Borromean windows of AAABB and its parts, in soft-core wells

Particles move in the three-dimensional continuum at zero total momentum, with H = Σkᵢpᵢ² + gΣxᵢⱼ v(rᵢⱼ), p = −i∇ and v(r) = 4 exp(−(r/0.3)²) − exp(−r²). Here k = ħ²/2m is 1/10 for A and 1 for B, and x is 0.091 for AA, 1 for AB and 1.8 for BB. Like particles are bosons. For AAA, AAB, ABB, AAAB, AABB and AAABB, numbered as written, bound the critical g above which H has negative spectrum. Which can be bound while none of their parts is?

Bounds are rounded outwards (lower ones down, upper ones up), which can only narrow a proved window. The table's ratios come from the printed bounds, and are also rounded outwards.

Counting nodes at zero energy shows that p² + gv first binds at g₀ ∈ [3.2572, 3.2573]. So a pair binds at g₀(kᵢ + kⱼ)/x, which is in [7.158, 7.159] for AA, [3.582, 3.584] for AB and [3.619, 3.620] for BB.
If the kinetic energy T is at least Σaᵢⱼpᵢⱼ², with each pᵢⱼ conjugate to rᵢⱼ, then H ≥ 0 for g ≤ g₀ min(a/x). The naive shares (kᵢ + kⱼ)/(number of bodies − 1) drop each pair's overall motion, and Hall and Post's (kᵢ + kⱼ)(mᵢ + mⱼ)/Σm do not. Better still, take a simplex with squared edges Dᵢⱼ, put (Dⱼₗ − Dᵢₗ)/2Dᵢⱼ of each spectator's pₗ into pᵢⱼ, match T whenever pᵢ = −pⱼ and the rest vanish, and tune D until a is nearly proportional to x. Shares and their equations are exact rationals, used unrounded, and decimals of a/x are rounded down. In the other direction, a trial state has negative energy above g = ⟨T⟩/⟨−Σxv⟩.

AAA. For AA, the naive a/x = 1.098 gives 3.576, and Hall and Post's 1.465 gives 4.771.

AAB. For AA and AB, the naive a/x = (1.098, 11/20) gives 1.791, and Hall and Post's (2.093, 0.5761) gives 1.876. Edges D₁₂ = 23 and D₁₃ = 38 give p₁₂ = (p₁ − p₂)/2 and p₁₃ = (p₁ − p₃)/2 + (15/76)p₂. Matching needs
a₁₂ + 0.1832 a₁₃ ≈ 0.2
(1/4) a₁₂ + 1.4863 a₁₃ ≈ 1.1
so T ≈ 0.06649 p₁₂² + 0.7289 (p₁₃² + p₂₃²). Now a/x ≥ (0.7306, 0.7288), and nothing binds up to 2.373.

ABB. For AB and BB, the naive a/x = (11/20, 5/9) gives 1.791, and Hall and Post's (1.008, 5/27) gives only 0.603. Edges D₁₂ = 17 and D₂₃ = 24 give p₁₂ = (p₁ − p₂)/2 + (7/34)p₃ and p₂₃ = (p₂ − p₃)/2. Matching needs
(314/289) a₁₂ + (1/4) a₂₃ = 11/10
(288/289) a₁₂ + a₂₃ = 2
so T = (867/1210) (p₁₂² + p₁₃²) + (778/605) p₂₃². Now a/x ≥ (0.7165, 0.7144), and nothing binds up to 2.326.

AAAB. For AA and AB, the naive a/x = (0.7326, 11/30) gives 1.194, and Hall and Post's (1.417, 0.3903) gives 1.271. Edges D₁₂ = 21 and D₁₄ = 32 give p₁₂ = (p₁ − p₂)/2 and p₁₄ = (p₁ − p₄)/2 + (11/64)(p₂ + p₃). Matching needs
(3/2) a₁₂ + 0.2153 a₁₄ ≈ 0.2
(1/2) a₁₂ + 1.9028 a₁₄ ≈ 1.1
so T ≈ 0.05232 (p₁₂² + p₁₃² + p₂₃²) + 0.5643 (p₁₄² + p₂₄² + p₃₄²). Now a/x ≥ (0.5749, 0.5643), and nothing binds up to 1.838.

AABB. For AA, AB and BB, the naive a/x = (0.7326, 11/30, 10/27) gives 1.194, and Hall and Post's (1.998, 11/20, 0.1010) gives only 0.328. Edges D₁₂ = 43, D₁₃ = 80 and D₃₄ = 113 give p₁₂ = (p₁ − p₂)/2, p₁₃ = (p₁ − p₃)/2 + (37/160)p₂ + (33/160)p₄ and p₃₄ = (p₃ − p₄)/2. Matching needs
a₁₂ + 0.2889 a₁₃ ≈ 0.2
(1/4) a₁₂ + 1.6216 a₁₃ + (1/4) a₃₄ ≈ 1.1
1.9952 a₁₃ + a₃₄ ≈ 2
so T ≈ 0.04876 p₁₂² + 0.5235 (p₁₃² + p₁₄² + p₂₃² + p₂₄²) + 0.9555 p₃₄². Now a/x ≥ (0.5358, 0.5234, 0.5308), and nothing binds up to 1.704.

AAABB. For AA, AB and BB, the naive a/x = (0.5494, 11/40, 5/18) gives 0.895, and Hall and Post's (1.373, 0.3781, 0.06944) gives only 0.226. Edges D₁₂ = 22, D₁₄ = 38 and D₄₅ = 53 give p₁₂ = (p₁ − p₂)/2, p₁₄ = (p₁ − p₄)/2 + (4/19)(p₂ + p₃) + (15/76)p₅ and p₄₅ = (p₄ − p₅)/2. Matching needs
(3/2) a₁₂ + 0.3352 a₁₄ ≈ 0.2
(1/2) a₁₂ + 2.1016 a₁₄ + (1/4) a₄₅ ≈ 1.1
2.9179 a₁₄ + a₄₅ ≈ 2
so T ≈ 0.03878 (p₁₂² + p₁₃² + p₂₃²) + 0.4231 (p₁₄² + p₁₅² + p₂₄² + p₂₅² + p₃₄² + p₃₅²) + 0.7653 p₄₅². Now a/x ≥ (0.4261, 0.4231, 0.4251), and nothing binds up to 1.378.

Sums of correlated Gaussians (their number and time in brackets) give upper bounds. The last column is the critical g relative to the g at which one of the cluster's pairs first binds, so it is at most 1.
cluster | critical g ≥ | ≤, small basis | ≤, large basis | ratio
AAA | 4.771 | 5.709 (8, 0.3 s) | 5.688 (32, 2.2 s) | [0.666, 0.795]
AAB | 2.373 | 2.841 (8, 0.2 s) | 2.829 (32, 1 s) | [0.662, 0.790]
ABB | 2.326 | 2.818 (8, 0.1 s) | 2.789 (32, 1.2 s) | [0.648, 0.779]
AAAB | 1.838 | 2.328 (6, 0.3 s) | 2.317 (28, 4.4 s) | [0.512, 0.647]
AABB | 1.704 | 2.171 (10, 0.4 s) | 2.162 (48, 9.5 s) | [0.475, 0.604]
AAABB | 1.378 | 1.809 (6, 1 s) | 1.788 (28, 20 s) | [0.384, 0.500]
AAA is bound with no bound part for 5.688 < g ≤ 7.158. AAB is bound with no bound part for 2.829 < g ≤ 3.582. ABB is bound with no bound part for 2.789 < g ≤ 3.582. AAAB is bound with no bound part for 2.317 < g ≤ 2.373. AABB is bound with no bound part for 2.162 < g ≤ 2.326. AAABB has negative spectrum before any pair does, but AABB is only excluded up to 1.704, so which of them binds first is undecided.